Weighted clusters for a Kitaev–Heisenberg-type model on the simplex-decorated hyperoctagon lattice, K = (1, 1, 1, 1), J = 0.3

Spins 1/2 with Pauli matrices σ = (X, Y, Z) sit on the infinite hyperoctagon lattice with every site replaced by a fully connected group of sites, one for each of its bonds. Its 3D cell has 24 sites (A1 to A16, B1 to B8), and A13(−1,0,0) is A13 shifted by (−1,0,0) cells. Each cell's 36 bonds form four symmetry classes:
class 1, K₁ = 1: x-bonds A1–B1, A3–B5, A5–B3, A7–B2, A8–B6, A9–B4, A15–B7, A16–B8; y-bonds A2–B1, A4–B3, A6–B2, A10–B4, A11–B6, A12–B7, A13–B5, A14–B8 (making three-site paths)
class 2, K₂ = 1: z-bonds A1–A2, A3–A13, A4–A5, A6–A7, A8–A11, A9–A10, A12–A15, A14–A16 (making dimers)
class 3, K₃ = 1: x-bonds A2–A4, A6–A14, A10–A12, A11–A13(−1,0,0); y-bonds A1–A3, A5–A8, A7–A9, A15–A16(−1,0,0) (making dimers)
class 4, K₄ = 1: z-bonds B1–B2, B3–B4(0,−1,0), B5–B8(0,0,1), B6–B7(0,−1,1) (making dimers)
H = Σ K σᵞᵢσᵞⱼ + J Σ σᵢ·σⱼ counts each bond once, with J = 0.3. Here γ is the bond's own axis. Bound the ground-state energy per site, e.

Bounds are rounded outwards (lower ones down, upper ones up). Gaps and percentages come from the printed numbers.

Let k₁, k₂, k₃, k₄ be the means of ⟨σᵞσᵞ⟩ over each class and c₁, c₂, c₃, c₄ those of ⟨σ·σ⟩ over each class. Then e = (2/3)k₁ + (1/3)k₂ + (1/3)k₃ + (1/6)k₄ + 0.2 c₁ + 0.1 c₂ + 0.1 c₃ + 0.05 c₄. A symmetry that permutes the bonds' axes permutes X, Y and Z with them, by a rotation that includes time reversal if the permutation is odd. One bond is diagonal in Bell states, with levels −1.9, −0.7, 1.3, 1.3. Term by term, e ≥ −(3/2) × 1.9 = −2.8500.

Any state bounds e from above. These repeat a unit along the given cell vectors, perhaps with commuting or disjoint gates on top, so that interval arithmetic can evaluate them on the infinite lattice.
optimized unit | repeated by | e ≤
24 unentangled spins | (1,0,0) (0,1,0) (0,0,1) | −0.8 + 10⁻⁶
24 spins with 36 commuting gates exp(−iθSᶻSᶻ), one a bond, in local axes | (1,0,0) (0,1,0) (0,0,1) | −1.1171
two 12-site clusters | (1,0,0) (0,1,0) (0,0,1) | −1.1289
two 12-site clusters joined by six 4-site gates | (1,0,0) (0,1,0) (0,0,1) | −1.2070

For Anderson's cluster bound, spread one cell's total couplings, 16 for k₁, 8 for k₂, 8 for k₃, 4 for k₄, 4.8 for c₁, 2.4 for c₂, 2.4 for c₃ and 1.2 for c₄, over the matching terms in a cluster, to make an operator W. Averaged over its symmetry copies, ⟨W⟩ = 24e in the ground state, so e ≥ λ/24 for its lowest eigenvalue λ. The weights can be tuned, and other terms added with weights that cancel over equivalent places, since neither changes that average. These are five of 35 clusters tried with tuned weights, each the best trade-off of bound and simplicity in its size range, except III, picked as a weaker contrast:
I, A1 with its three neighbours and three further sites: A1, A2, B1, A3, A13, B5, B2
II, A1 with its three neighbours and five further sites: A1, A2, B1, A3, A13, B5, A4, B2, A6
III, a class-4 bond with its four neighbours and four further sites: B1, B2, A1, A2, A6, A7, A3, A4, A9, A14
IV, A1 with its three neighbours and seven further sites: A1, A2, B1, A3, A13, B5, A4, B2, A6, A7, B8(0,0,1)
V, a class-2 bond with two of its three neighbours and eight further sites: A1, A2, A3, A4, A5, A13, B3, B5, A8, A11(1,0,0), B4(0,−1,0), B8(0,0,1)

The table has certified lower bounds on e, with the number of free weights in brackets. The gap is from a row's best bound to the best trial state's energy, relative to that energy's magnitude, 1.2070.
cluster | sites | bonds by class | equal weights | tuned weights | added pair terms | gap | seconds
I | 7 | 4+2+1+1 | −1.4663 | −1.3408 (8) | −1.3345 (30) | 11% | 0.4
II | 9 | 5+2+2+1 | −1.4460 | −1.3135 (12) | −1.3010 (52) | 7.8% | 2
III | 10 | 4+2+4+1 | −1.3355 | none free | none free | 11% | <0.1
IV | 11 | 6+3+2+2 | −1.4118 | −1.2958 (18) | −1.2857 (94) | 6.5% | 24
V | 12 | 4+3+4+2 | −1.4051 | −1.3604 (6) | −1.3462 (34) | 12% | 11
On IV, tuned weights close 57% of the gap from −1.4118 and added pair terms 4.9%. The 11 sites of IV beat the 12 of V by 0.0605.

Number the sites of III from 1 to 10. Equal weights put 4 for k₁ on 1–3, 1–4, 2–5, 2–6; 4 for k₂ on 3–4, 5–6; 2 for k₃ on 3–7, 4–8, 5–10, 6–9; 4 for k₄ on 1–2; 1.2 for c₁ on 1–3, 1–4, 2–5, 2–6; 1.2 for c₂ on 3–4, 5–6; 0.6 for c₃ on 3–7, 4–8, 5–10, 6–9; 1.2 for c₄ on 1–2. Interval Cholesky factorization proves W ≥ −32.0508, so e ≥ −1.3355.

The best lower bound is the table's entry for IV with added pair terms, whose certificate isn't printed. So −1.2857 ≤ e ≤ −1.2070, which is 0.4070 to 0.4857 below the unentangled state's −0.8.
uncertified mean | optimum of cluster IV | best trial state | difference × coefficient in e
k₁ | −0.4032 | −0.3211 | 0.0547
k₂ | −0.4467 | −0.5483 | −0.0339
k₃ | −0.6684 | −0.5605 | 0.0360
k₄ | −0.6829 | −0.7548 | −0.0120
c₁ | −0.6071 | −0.4186 | 0.0377
c₂ | −0.7589 | −0.9767 | −0.0218
c₃ | −2.2170 | −1.9294 | 0.0288
c₄ | −2.2451 | −2.4649 | −0.0110
The last column adds up to 0.0785, which differs from cluster IV's gap of 0.0787 owing to rounding.

Retuning cluster IV, without added terms, at other values of J gives these bounds, beside some of its uncertified means:
J | e ≥ | c₁ | c₂ | c₃ | c₄
−0.3 | −0.8477 | −0.04 | 0.07 | 0.82 | 0.83
−0.1 | −0.7928 | −0.36 | −0.19 | 0.84 | 0.86
0.1 | −0.9493 | −0.53 | −0.74 | −2.10 | −2.10
0.5 | −1.6576 | −0.64 | −0.83 | −2.26 | −2.27
0.7 | −2.0264 | −0.66 | −0.83 | −2.28 | −2.29
1.1 | −2.7737 | −0.68 | −0.82 | −2.31 | −2.30
Used as a trial state at another J, the original ground state has energy e + ((2/3)c₁ + (1/3)c₂ + (1/3)c₃ + (1/6)c₄)(J − 0.3), which can't be below that row's bound. Since e ≤ −1.2070, J = 1.1 gives (2/3)c₁ + (1/3)c₂ + (1/3)c₃ + (1/6)c₄ ≥ (−2.7737 + 1.2070)/0.8 ≥ −1.959 and J = 0.1 gives (2/3)c₁ + (1/3)c₂ + (1/3)c₃ + (1/6)c₄ ≤ (−0.9493 + 1.2070)/(−0.2) ≤ −1.288.